18 spin-polarized electrons on Haldane's sphere at 2l = 35 with Coulomb repulsion in graphene's n = 1 level

N = 18 spin-polarized electrons share the 36 orbitals of one Landau level on a sphere, a finite shell with l = 35/2. That is one flux quantum above the value 2l = 2 N − 2 of the composite-fermion liquid ν = 1/2 state. With n_m the number of pairs of angular momentum 2l − m (m odd), and Haldane's pseudopotentials V_m as coefficients,
H = 0.5209 n₁ + 0.3155 n₃ + 0.245 n₅ + 0.2098 n₇ + 0.1878 n₉ + 0.1725 n₁₁ + 0.1614 n₁₃ + 0.1529 n₁₅ + 0.1462 n₁₇ + 0.1409 n₁₉ + 0.1367 n₂₁ + 0.1333 n₂₃ + 0.1306 n₂₅ + 0.1285 n₂₇ + 0.1269 n₂₉ + 0.1258 n₃₁ + 0.1251 n₃₃ + 0.1248 n₃₅.
These are the rounded values for 1/r (in units of e²/εℓ) in graphene's n = 1 level (equal parts of n = 0 and n = 1), with r the chord in magnetic lengths ℓ and radius √17. There is no neutralizing background. Bound the ground-state energy E.

Bounds are rounded outwards (lower ones down, upper ones up), and the certificate's constant down. Gaps come from the printed numbers.

The 18 numbers n_m ≥ 0 sum to 153. Spread evenly over the pair states they give 34.269, the mean energy of all 9.1×10⁹ states. The occupations 011110000000111111110000000011111100 of the L_z orbitals give E ≤ 32.675. An unrestricted determinant (0.6 s) gives E ≤ 32.502. Gaps to the best upper bound are given as shares of the 1.767 gained below that mean.

Minimizing ⟨H⟩ over mean n_m, under conditions that every state obeys, bounds E from below. The rank-k density multipole has the square G_k = 18 + 2 Σ R_k(m) n_m ≥ 0, where the 6j symbol in R_k(m) = 36(−1)^m{35/2 35/2 35−m; 35/2 35/2 k} makes it a polynomial in x = (35 − m)(36 − m)/647.5 − 1: R₁ = x, R₂ = (3885 x² + 6 x − 1295)/2584.
With G₁ alone, the minimum 26.608 has n₉ = 240/17 and n₁₁ ≈ 138.88, where R₁ ≈ 0.084, −0.073 and G₁ = 0. Dually, with rounded multipliers, every V_m ≥ 0.1796 + 0.0971 R₁, and Σ R_k n_m ≥ −9, so E ≥ 153·0.1796 − 9·0.0971 ≥ 26.604.
With G₁ and G₂ alone, the minimum 28.823 has n₇ ≈ 112.22, n₉ ≈ 3.02 and n₃₅ ≈ 37.76, where R₂ ≈ −0.404, −0.490, 1.000 and G₁ = G₂ = 0. Dually, again with rounded multipliers, every V_m ≥ 0.1970 + 0.1102 R₁ + 0.0379 R₂, so E ≥ 153·0.1970 − 9·0.1481 ≥ 28.808.
With G₁, …, G₃ alone, the minimum 30.378 has n₃ ≈ 10.20, n₅ ≈ 68.63, n₁₉ ≈ 49.56 and n₂₁ ≈ 24.62, where R₃ ≈ −0.317, −0.450, 0.385, 0.246 and G₁ = G₂ = G₃ = 0.
With G₁, …, G₄ alone, the minimum 31.019 has n₃ ≈ 32.16, n₅ ≈ 31.87, n₁₅ ≈ 58.34, n₁₇ ≈ 15.01 and n₃₅ ≈ 15.62, where R₄ ≈ −0.434, −0.194, −0.015, −0.240, 1.000 and G₁ = G₂ = G₃ = G₄ = 0.
Each row gives the bound, and the multipole that its minimum violates most, both from unrounded n_m.
conditions | E ≥ | gap | worst multipole | time
G_k, k ≤ 1 | 26.608 | 334% | G₂ = −133 | <1 ms
G_k, k ≤ 2 | 28.823 | 208% | G₃ = −136 | <1 ms
G_k, k ≤ 3 | 30.378 | 120% | G₄ = −77 | 1 ms
G_k, k ≤ 4 | 31.019 | 84% | G₅ = −60 | 2 ms
G_k, k ≤ 5 | 31.232 | 72% | G₆ = −25 | 2 ms
G_k, k ≤ 6 | 31.273 | 70% | G₁₅ = −36 | 3 ms
G_k, k ≤ 8 | 31.273 | 70% | G₁₅ = −36 | 4 ms
G_k, k ≤ 10 | 31.273 | 70% | G₁₅ = −36 | 4 ms
G_k, k ≤ 12 | 31.273 | 70% | G₁₅ = −36 | 5 ms
G_k, k ≤ 16 | 31.366 | 64% | G₁₇ = −9.1 | 9 ms
G_k, k ≤ 20 | 31.376 | 64% | G₃₃ = −2.9 | 30 ms
G_k, k ≤ 28 | 31.376 | 64% | G₃₃ = −2.9 | 60 ms
G_k, k ≤ 35 | 31.377 | 64% | all ≥ 0 | 80 ms
Onsager's choice, subtracting the potential's own multipole expansion, gives 31.255 (gap 71%).

A rounded certificate for the full linear program subtracts
0.10665 G₁ + 0.0821 G₂ + 0.05363 G₃ + 0.02838 G₄ + 0.01096 G₅ + 0.00225 G₆ + 0.00019 G₁₁ + 0.00235 G₁₂ + 0.00527 G₁₃ + 0.00706 G₁₄ + 0.00661 G₁₅ + 0.00444 G₁₆ + 0.00153 G₁₇ + 0.00004 G₂₅ + 0.00012 G₂₈ + 0.00031 G₃₃
from H, leaving the constant −5.614020 and pair energies ≥ 0.241761. So E ≥ 153·0.241761 − 5.614020 ≥ 31.375. The best trial state's excess of 1.127 over that sits, by unrounded values, in G₃ (23%), G₂ (20%), G₄ (18%), G₁ (9%), G₅ (9%) and G₁₄ (4%), with the other 17% in smaller terms. The unrounded certificate, which isn't printed, proves the stronger 31.377.

For cubic O, O†O + OO† has no three-body part, so it constrains the n_m too. Its positivity for O = a†a†a† (T1: 48 blocks up to 6×6, 0.1 s) gives 31.717 (gap 44%). Adding O = a†a†a (T2: 52 blocks up to 18×18, 0.4 s) gives 31.872 (gap 36%). In all, 31.872 ≤ E ≤ 32.502, with the lower bound from the run with T2, whose own certificate isn't printed.

The mean n_m for m ≤ 19 at each optimum, and the structure factor from all the unrounded n_m (uncertified):
m | x | spread evenly | linear program | + T1, T2 | best trial
1 | 0.84 | 16.76 | 1.84 | 6.34 | 10.02
3 | 0.63 | 15.79 | 36.78 | 25.72 | 20.32
5 | 0.44 | 14.81 | 11.58 | 15.49 | 16.06
7 | 0.25 | 13.84 | 1.55 | 9.43 | 11.30
9 | 0.08 | 12.87 | 13.22 | 11.39 | 11.86
11 | −0.07 | 11.90 | 15.32 | 14.29 | 13.61
13 | −0.22 | 10.93 | 23.53 | 14.02 | 13.25
15 | −0.35 | 9.96 | 9.01 | 11.26 | 10.92
17 | −0.47 | 8.99 | 4.22 | 8.11 | 8.25
19 | −0.58 | 8.01 | 0 | 6.35 | 6.75
G_k/18 for k = 1, …, 12, linear program: 0, 0, 0, 0, 0, 0, 3.35, 2.40, 0.50, 1.40, 0, 0.
+ T1, T2: 0.00, 0.04, 0.10, 0.21, 0.34, 0.77, 1.97, 1.25, 0.95, 0.70, 0.52, 0.38.
Best trial: 0.06, 0.15, 0.27, 0.39, 0.50, 0.65, 1.45, 0.88, 0.71, 0.65, 0.57, 0.51.

Adding ⟨H⟩ ≤ 32.502 and extremizing each quantity proves that every ground state has 6.28 ≤ ⟨n₁⟩ ≤ 12.85, 8.26 ≤ ⟨n₃⟩ ≤ 27.14, 1.93 ≤ ⟨G₇⟩ ≤ 44.32 and G₁ ≤ 6.21. As L(L + 1) = 323.75 G₁, its angular momentum is L ≤ 44, out of a possible 162.